Beyond T2 with three-electron density matrices: HBF⁻ with F–B–H at 165°, (6e, 6o)

The model geometry is Cs, with these bond lengths in Å: B–F 1.39; B–H 1.32. Angle: H–B–F 102°. From there the angle F–B–H is set to 165°. H is the Coulomb Hamiltonian of 6 electrons in the 6 natural orbitals of a ¹A′ CASSCF/cc-pVDZ solution, with 5 inner orbitals (5 a′) kept full. This finite model is defined by its integrals in double precision, and its lower bounds say nothing about the continuum.

Orbitals (Cs labels; main atomic weights; outer means beyond the valence shells):
1 (a″): F 2pπ
2 (a′): σ(B–F); F 2p 76%, B 2p 15%
3 (a′): σ(B–H); H 1s 45%, B 2p 43%
4 (a′): σ*(B–H); B 2s 41%, H 1s 35%
5 (a″): partly outer F p
6 (a′): σ*(B–F, B–H); B 2p 41%, H 1s 9%, non-valence 35%

The determinant Φ with occupations |222000⟩ lies at −124.5133 hartree. E is H's lowest singlet eigenvalue, in millihartree (mEh) from there, and −E will be called the correlation energy. How much of the gap that the two-electron conditions leave do the four three-electron conditions close, and which of them matter?

Energy bounds are rounded outwards (lower ones down, upper ones up). The gaps and percentages that follow come from the printed numbers.

⟨H⟩ is linear in the one- and two-electron density matrices (the moments), so its minimum under conditions that every state obeys is a lower bound, here certified in interval arithmetic. The minimizing moments are called the optimum. With annihilators a, occupations n = a†a and their total N, ⟨B†B⟩ ≥ 0 for any linear combination B of monomials aa (D), a†a† (Q) or a†a (G). For aaa (T1) or a†aa (T2), the three-electron terms cancel in ⟨B†B + BB†⟩ ≥ 0. The moments are spin-invariant, and obey the sum rules ⟨X(N − 6)⟩ = ⟨XS_z⟩ = 0 for X = 1 or a†a.

Full CI (95 ¹A′ functions) gives a state Ψ with the leading weights |222000⟩ 0.959, |220200⟩ 0.019, |112011⟩ 0.0054, |022020⟩ 0.0046, |112110⟩ 0.0028, |202002⟩ 0.0027. Ψ proves E ≤ −76.4173 and is numerically exact, so a lower bound's gap to that is its own slack. With two-electron moments alone:
conditions | E ≥ | gap | gap over −E | seconds
DQG | −77.998 | 1.5807 | 2.1% | 0.08
DQG+T1 | −77.112 | 0.6947 | 0.91% | 0.2
DQG+T1+T2 | −76.5531 | 0.1358 | 0.18% | 0.7

T1 and T2 each ask only that a sum of two squares be positive. With three-electron moments as further unknowns, each square can be held positive alone: ⟨B†B⟩ ≥ 0 for B of type aaa (D3) and a†a†a† (Q3), which add up to T1, and a†aa (E3) and a†a†a (F3), which add up to T2. The sum rules, now also with X = a†a†aa, tie the 20 electron triples to the 15 pairs. The unknowns grow from 204 to 1,579, and the new conditions are matrices of these sizes, by spatial symmetry.
operators | a′ | a″
D3, Q3, spin 1/2 | 36 | 34
D3, Q3, spin 3/2 | 8 | 12
E3, F3, spin 1/2 | 112 | 104
E3, F3, spin 3/2 | 44 | 46

Each line below adds some of them to DQG+T1+T2. An eigenvalue is the least value of a condition's mean square over B with coefficients of norm 1, and the last column has those below −10⁻⁵ of the conditions left out, at the optimum found. That optimum is uncertified. Its three-electron moments do not enter ⟨H⟩ and need not be unique, so one violated inequality can sometimes be mended at no cost, even where the whole condition cannot.
added | E ≥ | gap over −E | share of the DQG+T1+T2 gap closed | seconds | eigenvalues
D3 and Q3 | −76.5531 | 0.18% | 0% | 4.3 | E3 −0.00086, F3 −0.00090
E3 | −76.4217 | 0.0058% | 97% | 6.0 | Q3 −0.00019, F3 −0.00029
F3 | −76.4223 | 0.0065% | 96% | 5.2 | D3 −0.00003, E3 −0.00004
E3 and F3 | −76.4177 | 0.00052% | 99.7% | 6.6 | –
all four | −76.4177 | 0.00052% | 99.7% | 6.9 | –

With D3 and Q3, the optimum violates F3, for example on orbitals 1 [F 2pπ], 2 [σ(B–F)], 3 [σ(B–H)], 5 [partly outer F p] and 6 [σ*(B–F, B–H)]. Take B₁ = a†₁↓a†₂↑a₆↓ and B₂ = a†₃↑a†₅↓a₃↓.
rounded mean of | Ψ | optimum
B₁†B₁ = (1−n₁↓)(1−n₂↑)n₆↓ = n₆↓ − n₁↓n₆↓ − n₂↑n₆↓ + n₁↓n₂↑n₆↓ | 0.00021 | 0.00016
B₂†B₂ = (1−n₃↑)n₃↓(1−n₅↓) | 0.00010 | 0.00009
B₁†B₂ = a†₆↓a₂↑a₁↓a†₃↑a†₅↓a₃↓ = a†₃↑a†₅↓a†₆↓a₃↓a₂↑a₁↓ | 0.00000 | −0.00027
In the last column the cross term's size exceeds the Cauchy–Schwarz limit √(0.00016×0.00009) = 0.00012. For B = B₁ + B₂, ⟨B†B⟩ = 0.00016 + 0.00009 − 2×0.00027 = −0.00029, against 0.00031 in Ψ. T2 lets this pass, because the optimum's ⟨BB†⟩ is about 0.98, which makes up for it. Imposing this 2×2 block alone gains next to nothing.

The optima can be compared with Ψ. In this selection, n with no arrow counts both spins, and S is an orbital's spin.
rounded mean of | Ψ | all four | DQG+T1+T2 | DQG
n₁ | 1.981 | 1.981 | 1.981 | 1.980
n₂ | 1.979 | 1.979 | 1.979 | 1.978
n₃ | 1.956 | 1.956 | 1.956 | 1.956
n₄ | 0.048 | 0.048 | 0.048 | 0.050
n₅ | 0.018 | 0.018 | 0.019 | 0.019
n₆ | 0.017 | 0.017 | 0.017 | 0.017
a†₄↑a†₄↓a₃↓a₃↑ | −0.137 | −0.137 | −0.137 | −0.138
a†₅↑a†₅↓a₁↓a₁↑ | −0.069 | −0.069 | −0.069 | −0.071
a†₆↑a†₆↓a₂↓a₂↑ | −0.053 | −0.053 | −0.053 | −0.056
S₁·S₅ | −0.006 | −0.006 | −0.006 | −0.006

So −76.4177 ≤ E ≤ −76.4173. The three-electron conditions close the gap to 0.0004 mEh, for 9.9 times the run time.